Γ₈⊗(e + t₂) Jahn–Teller model: bounds on ⟨N⟩

An electronic quartet is coupled to five degenerate vibrations aᵢ through Hermitian 4×4 matrices with ΓᵢΓₖ + ΓₖΓᵢ = 2δᵢₖ. Their number of quanta, N = Σaᵢ†aᵢ, has no cut-off, and in units of one quantum
H = N + 0.4ΣᵢΓᵢ(aᵢ + aᵢ†).
Enclose ⟨N⟩ in the lowest of the states that H connects to a state with no quanta.

Bounds are rounded outwards (lower ones down, upper ones up), and pivots are rounded down. Widths come from the printed numbers.

With A = ΣΓᵢaᵢ, anticommutation gives AA† + A†A = 2N + 5. So repeated A† generates a chain from N = 0, along which A†A takes the values 0, 5, 2, 7, 4, …. In this chain d(n) = ⟨n|H|n⟩ and β(n) = ⟨n−1|H|n⟩², counting sites from 0.
d(2j) = 2j, β(2j) = 0.16(2j).
d(2j+1) = 2j + 1, β(2j+1) = 0.16(2j+5).
Thus d = 0, 1, 2, 3, 4, 5, 6, 7, … and β = 0, 0.8, 0.32, 1.12, 0.64, 1.44, 0.96, 1.76, ….

The lowest state is a trial state for H + εN, whose lowest level therefore obeys E(ε) ≤ E(0) + ε⟨N⟩. So E(0) is needed from above, and E(±ε) from below. The state ψ = (100, −63, 16, −5, 1) has Σψ² = 14251 and Σdψ² = 3969 + 512 + 75 + 4 = 4560, and the links subtract 2(6300√0.8 + 1008√0.32 + 80√1.12 + 5√0.64) ≥ 12587.5, so ⟨H⟩ ≤ (4560 − 12587.5)/14251 ≤ −0.5632. Its own value of N, (3969 + 512 + 75 + 4)/14251 ≈ 0.320, is no bound.

For ε = 0.05, d(2j) = 2.1j and d(2j+1) = 2.1j + 1.05. For any weight q > 0, a link can lower the energy by at most qψ(n)² + (β/q)ψ(n−1)², by a completed square. So H ≥ diag R, with R(n) = d(n) − q(n) − β(n+1)/q(n+1) and q(0) = 0. The weights q(2j) = 0.8(2j) and q(2j+1) = 0.4(2j+5) give
R(2j) = 2.1j − 0.8(2j) − 0.4 = 0.5j − 0.4,
R(2j+1) = 2.1j + 1.05 − 0.4(2j+5) − 0.2 = 1.3j − 1.15.
Beyond site 4, R(n) ≥ R(6) = 1.1 ≥ x = −0.5479, so there the pivots of H − x, eliminated inwards by p(n) = d(n) − x − β(n+1)/p(n+1), are at least q(n). From q(5) = 3.6, rounding down:
p(4): 4.7479 − 1.44/3.6 → 4.3479
p(3): 3.6979 − 0.64/4.3479 → 3.5507
p(2): 2.6479 − 1.12/3.5507 → 2.3324
p(1): 1.5979 − 0.32/2.3324 → 1.4607
p(0): 0.5479 − 0.8/1.4607 → 0.0002
All are positive, so E(0.05) ≥ −0.5479.

For ε = −0.05, d(2j) = 1.9j and d(2j+1) = 1.9j + 0.95. The same q gives R(2j) = 0.3j − 0.4 and R(2j+1) = 1.1j − 1.25. Beyond site 4, R(n) ≥ R(6) = 0.5 ≥ x = −0.5799, and from q(5) = 3.6:
p(4): 4.3799 − 1.44/3.6 → 3.9799
p(3): 3.4299 − 0.64/3.9799 → 3.269
p(2): 2.4799 − 1.12/3.269 → 2.1372
p(1): 1.5299 − 0.32/2.1372 → 1.3801
p(0): 0.5799 − 0.8/1.3801 → 0.0002
So E(−0.05) ≥ −0.5799.

Hence ⟨N⟩ ≥ (−0.5479 + 0.5632)/0.05 = 0.306 and ⟨N⟩ ≤ (−0.5632 + 0.5799)/0.05 = 0.334. With more digits in the energies, and ⟨N⟩ ≈ 0.319 as the scale:
last site kept | ε | lower | upper | width/⟨N⟩
2 | ±0.1 | 0.23 | 0.40 | 0.53
2 | ±0.01 | −0.33 | 0.97 | 4.1
2 | ±0.001 | −6.2 | 6.8 | 41
4 | ±0.1 | 0.303 | 0.337 | 0.11
4 | ±0.01 | 0.3156 | 0.3235 | 0.025
4 | ±0.001 | 0.296 | 0.343 | 0.15
7 | ±0.1 | 0.304 | 0.337 | 0.10
7 | ±0.01 | 0.3178 | 0.3212 | 0.011
7 | ±0.001 | 0.31933 | 0.31966 | 0.0010

The curvature −E″(0) ≈ 0.32 adds about 0.32|ε| to the width at small ε, while errors in the energies are divided by |ε|. From the row with last site 7 and ε = ±0.001, 0.31933 ≤ ⟨N⟩ ≤ 0.31966.